Exactly solvable pieces for the spin-3/2 Heisenberg model on a five-coordinated tetragonal net, J = (1, 2/3, 1)

Spins 3/2 sit on an infinite five-coordinated tetragonal net. Its 3D cell has eight sites (A1 to A8), and A1(0,0,1) is A1 shifted by (0,0,1) cells. Each cell's 20 bonds form three symmetry classes:
class 1, J₁ = 1: A1–A1(0,0,1), A2–A2(0,0,1), A3–A3(0,0,1), A4–A4(0,0,1), A5–A5(0,0,1), A6–A6(0,0,1), A7–A7(0,0,1), A8–A8(0,0,1) (making chains)
class 2, J₂ = 2/3: A1–A3, A1–A6, A2–A4, A2–A7, A3–A5, A4–A8, A5–A6, A7–A8 (making squares)
class 3, J₃ = 1: A1–A2, A3–A4(−1,0,−1), A5–A8(−1,−1,0), A6–A7(0,−1,−2) (making dimers)
H = Σ J Sᵢ·Sⱼ counts each bond once, with ħ = 1. Bound the ground-state energy per site, e.

Decimal bounds are rounded outwards (lower ones down, upper ones up). Gaps and percentages come from the printed numbers.

Let cₖ be the mean of ⟨S·S⟩ over class k. The classes have 1, 1 and 1/2 bonds per site, so e = c₁ + (2/3)c₂ + (1/2)c₃. An operator inequality on a small piece, averaged over its symmetry copies, constrains c₁, c₂ and c₃ in any state. Minimizing e under such constraints gives a lower bound. A piece's sites are numbered as listed, and a sum of spins shares its letter with its quantum number.

Single bonds allow −15/4 ≤ c₁, c₂, c₃ ≤ 9/4, so e ≥ −65/8, with the optimum c = (−15/4, −15/4, −15/4).

Stars.
(a) On the four-arm star {A1, A2, A3, A1(0,0,1), A1(0,0,−1)}, K = S₂+S₃+S₄+S₅ and T = S₁+K give S₁·K = (1/2)T(T+1) − (1/2)K(K+1) − 15/8, with minimum −21/2 at (K, T) = (6, 9/2) (next −9 at (5, 7/2), then −15/2 at (4, 5/2)). Its bonds 1–4, 1–5 (class 1), 1–3 (class 2) and 1–2 (class 3) give 2c₁ + c₂ + c₃ ≥ −21/2, which the last optimum's −15 violates.
(b) On the five-arm star {A1, A2, A3, A6, A1(0,0,1), A1(0,0,−1)}, K = S₂+…+S₆ and T = S₁+K give S₁·K = (1/2)T(T+1) − (1/2)K(K+1) − 15/8, with minimum −51/4 at (K, T) = (15/2, 6) (next −45/4 at (13/2, 5), then −39/4 at (11/2, 4)). Its bonds 1–5, 1–6 (class 1), 1–3, 1–4 (class 2) and 1–2 (class 3) give 2c₁ + 2c₂ + c₃ ≥ −51/4, which the last optimum's −75/4 violates.
By (a) and (b), e = (1/3)(2c₁ + c₂ + c₃) + (1/6)(2c₁ + 2c₂ + c₃) ≥ −7/2 − 17/8 = −45/8, now at c = (−9/4, −9/4, −15/4).

Complete multipartite pieces.
(c) On the square {A1, A5, A3, A6} (opposite corners first), K = S₁+S₂, L = S₃+S₄ and T = K+L give K·L = (1/2)T(T+1) − (1/2)L(L+1) − (1/2)K(K+1), with minimum −12 at (K, L, T) = (3, 3, 0) (next −11 at (3, 3, 1)). Its four bonds of class 2 give 4c₂ ≥ −12, which the last optimum's −9 satisfies.
They gain nothing, as c = (−9/4, −9/4, −15/4) still satisfies all 3 inequalities kept for these pieces. The others are 2c₁ + 2c₃ ≥ −12, from equal weights on the square {A1, A2(0,0,1), A2, A1(0,0,1)} (opposite corners first); and 2c₁ + 2c₂ ≥ −12, from equal weights on the square {A1, A3(0,0,1), A3, A1(0,0,1)} (opposite corners first).

Trial states give upper bounds.
Point the spins in a plane, with A1 at 0°, A2 at 155°, A3 at 195°, A4 at 320°, A5 at 0°, A6 at 195°, A7 at 320°, A8 at 155°, and turn them by 90°, 265° and 190° per cell along the three axes. Then c₁ = (9/4)cos 170°, c₂ = (9/4)cos 165° and c₃ = (9/8)cos 155° + (9/8)cos 160°, so e ≤ −4.7030.
Put A2, A3, A6 and A8 down and A1, A4, A5 and A7 up, reversing with each step along the third axis. Then 8 of 8, 8 of 8 and 3 of 4 bonds are antiparallel, so c = (−9/4, −9/4, −9/8) and e ≤ −69/16 = −4.3125.
On each antiparallel bond, with i up and j down, now apply exp(−2iθ SˣᵢSʸⱼ), and write s = sin θ, u = cos θ. These gates commute, and a partner of spin S shortens a site's mean spin by u^(2S). Summing 2S over a site's partners gives m = 15 (A1, A2, A5, A6, A7, A8) and 12 (A3, A4). With g = uᵐ⁻¹, a gated bond's ⟨S·S⟩ is multiplied by gᵢgⱼ + s(gᵢ + gⱼ), and any other's by u^(2S) for each partner that its ends don't share:
  c₁ = −(9/16)u²² − (27/16)u²⁸ − (9/8)su¹¹ − (27/8)su¹⁴
  c₂ = −(9/8)u²⁵ − (9/8)u²⁸ − (9/8)su¹¹ − (27/8)su¹⁴
  c₃ = (9/16)u²⁴ − (27/16)u²⁸ − (27/8)su¹⁴
At s = 0.08, c ≈ (−2.4116, −2.4115, −1.2798) and e ≤ −4.6591.

Each row keeps the pieces above it, except in the last column. Gaps run from the exact fractions above to the −4.7030 of the coplanar state, relative to its magnitude.
pieces added | inequalities kept for these pieces (the strongest for each left side) | e ≥ | gap | e ≥ from these and single bonds
single bonds | 6 | −8.1250 | 73% | −8.1250
stars | 13 | −5.6250 | 20% | −5.6250
complete multipartite pieces | 3 | −5.6250 | 20% | −6.5000
The last column also rests on:
  for complete multipartite pieces, e = (1/24)(4c₂) + (1/4)(2c₁ + 2c₃) + (1/4)(2c₁ + 2c₂) ≥ −1/2 − 3 − 3 = −13/2
Of the inequalities kept in all rows together, eleven aren't printed above, as no bound in the table needs them.

So −5.6250 ≤ e ≤ −4.7030. The coplanar state, with c ≈ (−2.2158, −2.1733, −2.0768), leaves slack 1.8183 in (a) and 1.8950 in (b). Multiplied by 1/3 and 1/6, that is 66% and 34% of the gap of 0.9220. With e ≤ −4.7030, single bonds and the lettered inequalities force c₁ ≤ −0.828; −3.000 ≤ c₂ ≤ 1.383; c₃ ≤ 2.094.

Varying J₂ alone also uses:
  2c₁ + c₃ ≥ −33/4, from equal weights on the three-arm star {A1, A2, A1(0,0,1), A1(0,0,−1)}
The bound is then a broken line:
J₂ | optimal c | e ≥
0 to 1 | (−9/4, −9/4, −15/4) | −33/8 − (9/4)J₂
1 to 2 | (−9/4, −3, −9/4) | −27/8 − 3J₂